Magnetization curves of an Ising model on the simple cubic lattice, with J₁, J₂, J₃ and J₄

The infinite simple cubic lattice consists of the integer points (x, y, z), with metric R² = x² + y² + z². Each site has a spin σ = ±1, and H = Σ J σᵢσⱼ, counting each pair once, with couplings labelled by symmetry class.

class | R² | example | pairs per site
1 | 1 | (0,0,0) to (1,0,0) | 3
2 | 2 | (0,0,0) to (1,1,0) | 6
3 | 3 | (0,0,0) to (1,1,1) | 4
4 | 4 | (0,0,0) to (2,0,0) | 3

Bound the least energy per site E₀ at each magnetization M from 0 to 1, for (J₁, J₂, J₃, J₄) = (8, −1, 3, 3), (−6, 1, 1, 1), (10, 5, 1, −4) and (12, 3, 1, 2).

With spatial averages M = ⟨σ⟩ and C = ⟨σᵢσⱼ⟩, the energy per site is E = 3J₁C₁ + 6J₂C₂ + 4J₃C₃ + 3J₄C₄. An inequality that holds in every state of a small cluster can be averaged over all the cluster's symmetry images. That makes it a linear constraint on these moments in any configuration, periodic or not. Below, a, b, c, … are the values on a cluster's sites, in order, and brackets give the classes of their pairs. Coexisting domains of two structures attain the chord between their points (M, E). Kanamori's method proves a chord to be E₀ by writing E minus the chord as a sum of nonnegative terms.

For (8, −1, 3, 3), E = 24C₁ − 6C₂ + 12C₃ + 9C₄. A search of periodic cells suggests these structures, with moments (M, C₁, C₂, C₃, C₄):
I: σ = −1 only where x + y + z ≡ 0 mod 2 (2-site cell, rock-salt order); (0, −1, 1, −1, 1); E = −33
II: σ = −1 only where x + y − z ≡ 0 mod 4 (4-site cell); (1/2, 0, 1/2, 0, 0); E = −3
III: σ = +1 everywhere; (1, 1, 1, 1, 1); E = 39

On the pair a (0,0,0), b (1,0,0) [in class 1], L₁ = ⟨(1−a)(1−b)⟩ = 1 − 2M + C₁ ≥ 0.
On the right triangle a (0,0,0), b (2,0,0), c (1,1,0) [ac, bc in class 2; ab in 4], ⟨(a+b−c)²⟩ = 3 − 4C₂ + 2C₄ ≥ 1, as the sum is odd, so L₂ = 1 − 2C₂ + C₄ ≥ 0.
On the tetrahedron a (−1,0,0), b (1,0,0), c (0,−1,1), d (0,1,1) [ac, ad, bc, bd in 3; ab, cd in 4], ⟨(a+b+c+d−1)²⟩ = 5 − 8M + 8C₃ + 4C₄ ≥ 1, so L₃ = 1 − 2M + 2C₃ + C₄ ≥ 0.
Chord I–II is exact, as E − (60M − 33) = 24L₁ + 3L₂ + 6L₃ ≥ 0.
On (0,0,0), (2,0,0) [in class 4], L₄ = ⟨(1−a)(1−b)⟩ = 1 − 2M + C₄ ≥ 0.
On (0,0,0), (1,1,1) [in class 3], L₅ = ⟨(1−a)(1−b)⟩ = 1 − 2M + C₃ ≥ 0.
Chord II–III is exact, as E − (84M − 45) = 24L₁ + 3L₂ + 6L₄ + 12L₅ ≥ 0.

So in a field, with energy E − hM, M = 0 for 0 < h < 60, M = 1/2 for 60 < h < 84 and M = 1 for h > 84. A linear program at fixed M also bounds E₀, starting from the range that the one-site moment leaves each term alone (Fréchet's inequalities). The table gives its bound at the M of I and II as larger clusters are admitted, and the worst gap there, relative to the 33 by which I beats a random arrangement with the same M, which has E = 0.

M | 0 | 1/2 | gap
each term alone (Fréchet) | −51 | −6 | 55%
plus L on ≤ 3 sites | −45 | −3 | 36%
plus L on ≤ 4 sites | −33 | −3 | 0

For (−6, 1, 1, 1), E = −18C₁ + 6C₂ + 4C₃ + 3C₄. The candidates are:
IV: σ = −1 only where z ≡ 0 mod 2 (2-site cell); (0, 1/3, −1/3, −1, 1); E = −9
V: σ = −1 only where z ≡ 0 mod 3 (3-site cell); (1/3, 5/9, 1/9, −1/3, 5/9); E = −9
III: M = 1, E = −5

On (0,0,0), (1,1,0), (0,0,1) [ac in 1; ab in 2; bc in 3], (b+c−a)² ≥ 1 gives L₆ = 1 − C₁ − C₂ + C₃ ≥ 0.
On a (0,0,−1), b (1,−1,0), c (1,0,0), d (2,0,0), e (0,1,0), f (1,1,0), g (0,0,1) [bc, cd, cf, ef in 1; ac, ae, bd, ce, cg, df, eg in 2; ab, af, bg, fg in 3; ag, bf in 4; ad, be, de, dg in a further class 5, with R² = 5], ⟨(a+b−2c+d−e+2f+g)²⟩ = 13 − 20C₁ − 2C₂ + 12C₃ + 6C₄ ≥ 1, so L₇ = 6 − 10C₁ − C₂ + 6C₃ + 3C₄ ≥ 0.
On the centred octahedron a (0,0,−1), b (0,−1,0), c (−1,0,0), d (0,0,0), e (1,0,0), f (0,1,0), g (0,0,1) [ad, bd, cd, de, df, dg in 1; ab, ac, ae, af, bc, be, bg, cf, cg, ef, eg, fg in 2; ag, bf, ce in 4], ⟨(a+b+c−3d+e+f+g)²⟩ = 15 − 36C₁ + 24C₂ + 6C₄ ≥ 1, so L₈ = 7 − 18C₁ + 12C₂ + 3C₄ ≥ 0.
Chord IV–V is exact, as E + 9 = (16/7)L₆ + (2/7)L₇ + (5/7)L₈ ≥ 0.
On a (−1,0,0), b (0,0,0), c (1,0,0), d (0,1,1) [ab, bc in 1; bd in 2; ad, cd in 3; ac in 4], ⟨(a−b+c+d−1)²⟩ = 5 − 4M − 4C₁ − 2C₂ + 4C₃ + 2C₄ ≥ 1, so L₉ = 2 − 2M − 2C₁ − C₂ + 2C₃ + C₄ ≥ 0.
On a (0,0,0), b (1,0,0), c (0,1,0), d (1,1,0), e (0,0,1) [ab, ac, ae, bd, cd in 1; ad, bc, be, ce in 2; de in 3], ⟨(b+c+e−a−d)²⟩ = 5 − 10C₁ + 8C₂ − 2C₃ ≥ 1, so L₁₀ = 2 − 5C₁ + 4C₂ − C₃ ≥ 0.
Chord V–III is exact, as E − (6M − 11) = (1/3)L₆ + 3L₉ + (7/3)L₁₀ ≥ 0.
So M = 1/3 for 0 < h < 6 and M = 1 for h > 6. At M = 0 the linear program's bound, with Fréchet's inequalities always kept, drops from −9 to −85/9 without L₇ and −139/15 without L₈. No other single L matters there.

For (10, 5, 1, −4), E = 30C₁ + 30C₂ + 4C₃ − 12C₄. The candidates are:
VI: σ = −1 only where y + z ≡ 0 mod 2 (2-site cell); (0, −1/3, −1/3, 1, 1); E = −28
VII: σ = −1 only at (0,0,0), (0,1,0), (1,0,1), with periods (2,0,0), (0,2,0), (0,0,2) (8-site cell); (1/4, −1/6, −1/6, 1/2, 1); E = −20
VIII: σ = −1 only at (0,0,0), with periods (1,1,1), (1,−1,1), (−1,1,1) (4-site cell); (1/2, 0, 0, 1, 1); E = −8
IX: σ = −1 only at (0,0,0), with periods (2,0,0), (0,2,0), (0,0,2) (8-site cell); (3/4, 1/2, 1/2, 1/2, 1); E = 20
III: M = 1, E = 52

On the regular tetrahedron a (0,0,0), b (1,1,0), c (1,0,1), d (0,1,1) [all pairs in class 2], ⟨(a+b+c+d−1)²⟩ = 5 − 8M + 12C₂ ≥ 1, so L₁₁ = 1 − 2M + 3C₂ ≥ 0.
On the square a (0,0,0), b (1,0,0), c (0,1,0), d (1,1,0) [ab, ac, bd, cd in 1; ad, bc in 2], ⟨(a+b+c+d−1)²⟩ = 5 − 8M + 8C₁ + 4C₂ ≥ 1, so L₁₂ = 1 − 2M + 2C₁ + C₂ ≥ 0.
On the cube a (0,0,0), b (1,0,0), c (0,1,0), d (1,1,0), e (0,0,1), f (1,0,1), g (0,1,1), k (1,1,1) [ab, ac, ae, bd, bf, cd, cg, dk, ef, eg, fk, gk in 1; ad, af, ag, bc, be, bk, ce, ck, df, dg, ek, fg in 2; ak, bg, cf, de in 3], ⟨(a+b+c+d+e+f+g+k−1)²⟩ = 9 − 16M + 24C₁ + 24C₂ + 8C₃ ≥ 1, so L₁₃ = 1 − 2M + 3C₁ + 3C₂ + C₃ ≥ 0.
Chord VI–VII is exact, as E − (32M − 28) = 3L₁₁ + 9L₁₂ + 4L₁₃ + 12(1 − C₄) ≥ 0.
On the sites of L₁₃, ⟨(a+b+c+d+e+f+g+k−3)²⟩ = 17 − 48M + 24C₁ + 24C₂ + 8C₃ ≥ 1, so L₁₄ = 2 − 6M + 3C₁ + 3C₂ + C₃ ≥ 0.
Chord VII–VIII is exact, as E − (48M − 32) = 3L₁₁ + 9L₁₂ + 4L₁₄ + 12(1 − C₄) ≥ 0.
On (0,0,0), (1,1,0) [in class 2], L₁₅ = ⟨(1−a)(1−b)⟩ = 1 − 2M + C₂ ≥ 0.
On the sites of L₁₃, ⟨(a+b+c+d+e+f+g+k−5)²⟩ = 33 − 80M + 24C₁ + 24C₂ + 8C₃ ≥ 1, so L₁₆ = 4 − 10M + 3C₁ + 3C₂ + C₃ ≥ 0.
Chord VIII–IX is exact, as E − (112M − 64) = 18L₁ + 18L₁₅ + 4L₁₆ + 12(1 − C₄) ≥ 0.
Chord IX–III is exact, as E − (128M − 76) = 30L₁ + 4L₅ + 30L₁₅ + 12(1 − C₄) ≥ 0.
So M = 0 for 0 < h < 32, M = 1/4 for 32 < h < 48, M = 1/2 for 48 < h < 112, M = 3/4 for 112 < h < 128 and M = 1 for h > 128. At M = 0 the linear program's bound drops from −28 to −32 without L₁₃. No other single L matters there.

For (12, 3, 1, 2), E = 36C₁ + 18C₂ + 4C₃ + 6C₄. The candidates are:
I: M = 0, E = −16
X: σ = −1 only where 2x − y − 2z ≡ 0, 1, 4 mod 7 (7-site cell); (1/7, −11/21, 1/3, −1/7, 1/21); E = −92/7
XI: σ = −1 only where x + y − z ≡ 0 mod 3 (3-site cell); (1/3, −1/3, 1/3, 0, −1/3); E = −8
XII: σ = −1 only at (0,0,0), (2,1,0), (1,2,0), (1,0,1), (3,1,1), (0,2,1), (1,1,2), (0,1,3), with periods (2,2,2), (2,−2,2), (−2,2,2) (32-site cell); (1/2, 0, 1/4, 1/4, 0); E = 11/2
XIII: σ = −1 only where 3x + y + 2z ≡ 0 mod 7 (7-site cell); (5/7, 3/7, 3/7, 4/7, 3/7); E = 28
XIV: σ = −1 only where 4x − y − 2z ≡ 0 mod 9 (9-site cell); (7/9, 5/9, 5/9, 5/9, 5/9); E = 320/9
III: M = 1, E = 64

On (0,0,0), (1,0,0), (2,0,0) [ab, bc in 1; ac in 4], (a+b+c)² ≥ 1 gives L₁₇ = 1 + 2C₁ + C₄ ≥ 0.
Chord I–X is exact, as E − (20M − 16) = 6L₁₂ + 4L₁₃ + 6L₁₇ ≥ 0.
On a cluster of 11 sites, optimized weights (not listed), checked on all 2¹¹ states, give L₁₈ = 7 − 13M + 14C₁ + 8C₂ + 2C₃ + 2C₄ ≥ 0.
Chord X–XI is not proved: E − (27M − 87/5) = (16/5)L₁₂ + (6/5)L₁₃ + (16/5)L₁₇ + (7/5)L₁₈ ≥ 0 falls 2/5 short.
On the sites of L₈, ⟨(a+b+c+2d+e+f+g−3)²⟩ = 19 − 48M + 24C₁ + 24C₂ + 6C₄ ≥ 1, so L₁₉ = 3 − 8M + 4C₁ + 4C₂ + C₄ ≥ 0.
Chord XI–XII is exact, as E − (81M − 35) = 18L₁ + (9/2)L₄ + 4L₁₄ + (3/2)L₁₉ ≥ 0.
On the sites of L₈, ⟨(a+b+c+d+e+f+g−4)²⟩ = 23 − 56M + 12C₁ + 24C₂ + 6C₄ ≥ 1, so L₂₀ = 11 − 28M + 6C₁ + 12C₂ + 3C₄ ≥ 0.
Chord XII–XIII is exact, as E − (105M − 47) = 21L₁ + (9/2)L₄ + 4L₁₆ + (1/2)L₂₀ ≥ 0.
On a (0,0,−1), b (1,0,−1), c (0,−1,0), d (1,−1,0), e (0,0,0), f (1,0,0), g (2,0,0), k (0,1,0), l (1,1,0), m (0,0,1), o (1,0,1), add these lines, whose means follow the arrows:
  2g − 7(b + d + e + f + l + o) − 9(a + c + k + m) → −76M
  ab + ae + bf + cd + ce + df + ef + ek + em + fl + fo + kl + mo → 13C₁
  2(ac + ak + cm + km) + af + bd + be + bl + cf + de + do + el + eo + fk + fm + lo → 20C₂
  ad + al + bc + bk + co + dm + ko + lm → 8C₃
  2(am + ck) + bo + dl → 6C₄
  ao + bm + cl + dk − (ag + cg + gk + gm) → 0, in class 5
Over 2¹¹ states the least sum is −33, so L₂₁ = 33 − 76M + 13C₁ + 20C₂ + 8C₃ + 6C₄ ≥ 0.
Chord XIII–XIV is exact, as E − (119M − 57) = (59/2)L₁ + 3L₄ + 8L₁₅ + (1/2)L₂₁ ≥ 0.
Chord XIV–III is exact, as E − (128M − 64) = 36L₁ + 6L₄ + 4L₅ + 18L₁₅ ≥ 0.
So M = 0 for 0 < h < 20, M = 1/2 for 81 < h < 105, M = 5/7 for 105 < h < 119, M = 7/9 for 119 < h < 128 and M = 1 for h > 128. This leaves out the structures next to an unproved chord. At M = 0 the linear program's bound drops from −16 to −77/4 without L₁₂, −18 without L₁₃ and −20 without L₁₇. No other single L matters there.

The searches whose results were kept took 1 s, with candidate clusters and inequalities already listed.